Density-matrix conditions for a nine-site piece of the triangular lattice in the Hubbard model

The sites, with one orbital each, lie on a triangular grid:

 1   2   3
   4   5   6
     7   8   9

The 16 nearest-neighbour bonds are 1–2–3, 4–5–6, 7–8–9, 1–4, 2–4, 2–5, 3–5, 3–6, 4–7, 5–7, 5–8, 6–8 and 6–9. The Hamiltonian is H = −t Σ hᵢⱼ + Σ εᵢnᵢ + U Σ nᵢ↑nᵢ↓, where hᵢⱼ = Σσ (c†ᵢσ cⱼσ + h.c.) hops along a bond. Here t = 1 and U = 4, so energies are in units of t. The site energy εᵢ is 1 on sites 1 and 9, and 0 elsewhere.

We bound E₀, the lowest energy of this finite lattice model with 11 electrons and any spin, by minimizing ⟨H⟩ under conditions that every two-electron density matrix obeys. The dual solutions are verified in interval arithmetic.

Bounds are rounded outwards (lower ones down, upper ones up). Gaps, gains and their percentages come from the printed numbers.

The one-electron levels are −3.844, −1.732, −1, 0.164, 1, 1.380, 1.732, 2 and 2.300, so 11 free electrons leave an open shell, with one in the orbital at 1.380. The best determinant found gives E₀ ≤ 3.017 and a Lanczos vector of spin 1/2 over 10,584 determinants gives E₀ ≤ 2.195, a correlation energy of 0.822.

Averaged over spin rotations and the four permutations of the sites that preserve H, the one- and two-electron density matrices have 498 distinct entries, which fix ⟨H⟩ and are tied by ⟨Σnᵢ⟩ = 11 and ⟨c†c(Σnᵢ − 11)⟩ = 0. Condition D asks for ⟨A†A⟩ ≥ 0 for every combination A of products cc, which gives blocks of 45 singlet and 36 triplet pairs. Alone, it lets all 55 electron pairs take the ground state of two electrons with the one-body terms divided by 10. That energy is at least −0.6642 for a singlet and −0.5577 for a triplet, so E₀ ≥ 55×(−0.6642) = −36.5310. This puts 9.80 electrons in one orbital.

Q does the same for c†c†, and G for c†c less a constant, with 81 charge and 81 spin operators. T1 and T2 ask for ⟨A†A + AA†⟩ ≥ 0 with A made of ccc or of c†cc, in which three-electron terms cancel; T2 has 729 spin-½ and 324 spin-3/2 operators. Symmetry splits the blocks further.

conditions | largest block | seconds | E₀ ≥ | gap/correlation energy
DQ | 17 | 0.2 | 0.533 | 202%
DG | 25 | 0.7 | 0.664 | 186%
DQG | 25 | 0.8 | 1.523 | 82%
DQG + T1 | 64 | 2.0 | 1.707 | 59%
DQG + T2 terms within a bond | 31 | 0.7 | 1.523 | 82%
DQG + T2 terms on any two sites | 67 | 1 | 1.550 | 78%
DQG + T1 + T2 | 196 | 17 | 1.900 | 36%
DQG at Sᶻ = ½, without the spin average | 49 | 4.1 | 1.575 | 75%

The optima found violate the missing conditions by these lowest eigenvalues, for A with a unit vector of coefficients over distinct products of spin orbitals.

optimum | Q (singlet, triplet) | G (charge, spin) | T1 (spin ½, 3/2) | T2 (spin ½, 3/2)
D | −4.1, −4.1 | −8.3, −44 | −4.3, −4.3 | −44, −44
DQ | imposed | −0.25, −0.28 | −0.10, −0.067 | −0.38, −0.35
DG | −0.15, −0.043 | imposed | −0.13, −0.048 | −0.19, −0.082
DQG | imposed | imposed | −0.061, −0.030 | −0.091, −0.062
DQG + T1 | imposed | imposed | imposed | −0.034, −0.030

A most violated T2 operator at the DQG optimum has 0.2%, 35.4% and 64.4% of its weight on one, two and three sites. Of the 0.377 that T1 and T2 gain together, T1 alone brings 49% and T2 within bonds 0%. Taking one block out of DQG lowers its unrounded bound by 0.646 for Q's singlets, 0.254 for G's spin block, 0.104 for D's singlets, 0.057 for Q's triplets and 0.049 for G's charge block, and by under 0.001 for D's triplets. Some of the uncertified optimal moments compare with the symmetry-averaged trial state's as follows.

moment | DQ | DQG | all five | trial state
⟨n₁⟩ | 1.099 | 1.113 | 1.119 | 1.150
⟨n₂⟩ | 1.266 | 1.254 | 1.248 | 1.229
⟨n₃⟩ | 1.269 | 1.267 | 1.270 | 1.259
⟨n₅⟩ | 1.200 | 1.225 | 1.231 | 1.266
⟨n₁↑n₁↓⟩ | 0.127 | 0.150 | 0.165 | 0.188
⟨n₂↑n₂↓⟩ | 0.277 | 0.282 | 0.288 | 0.288
⟨n₃↑n₃↓⟩ | 0.276 | 0.286 | 0.296 | 0.293
⟨n₅↑n₅↓⟩ | 0.220 | 0.259 | 0.267 | 0.294
⟨h₁₂⟩ | 0.892 | 0.758 | 0.743 | 0.707
⟨h₂₃⟩ | 0.796 | 0.762 | 0.758 | 0.779
⟨h₂₄⟩ | 0.203 | 0.410 | 0.468 | 0.635
⟨h₂₅⟩ | 0.511 | 0.476 | 0.467 | 0.424
⟨h₃₅⟩ | 0.496 | 0.465 | 0.452 | 0.411
⟨S₁·S₂⟩ | −0.314 | −0.134 | −0.109 | −0.054
⟨S₂·S₃⟩ | −0.181 | −0.130 | −0.135 | −0.162
⟨S₂·S₄⟩ | 0.005 | −0.0001 | −0.004 | −0.006
⟨S₂·S₅⟩ | −0.060 | −0.056 | −0.064 | −0.076
natural occupation 5 | 1.591 | 1.313 | 1.217 | 1.004
natural occupation 6 | 0.884 | 0.920 | 0.933 | 0.997
natural occupation 7 | 0.584 | 0.829 | 0.856 | 0.991

As the electron number N varies, the first three rungs give these lower bounds.

N | best determinant | trial spin | E₀ ≤ | DQ | DG | DQG | last gap/correlation energy
7 | −7.741 | 1/2 | −8.916 | −10.818 | −9.495 | −9.442 | 45%
8 | −5.777 | 0 | −7.335 | −9.780 | −8.107 | −8.039 | 45%
9 | −3.510 | 1/2 | −4.847 | −7.398 | −5.829 | −5.665 | 61%
10 | −0.521 | 0 | −1.624 | −3.794 | −2.855 | −2.389 | 69%
11 | 3.017 | 1/2 | 2.195 | 0.533 | 0.664 | 1.523 | 82%
12 | 6.981 | 0 | 6.291 | 5.253 | 4.711 | 5.918 | 54%
13 | 11.493 | 1/2 | 11.035 | 10.370 | 9.289 | 10.807 | 50%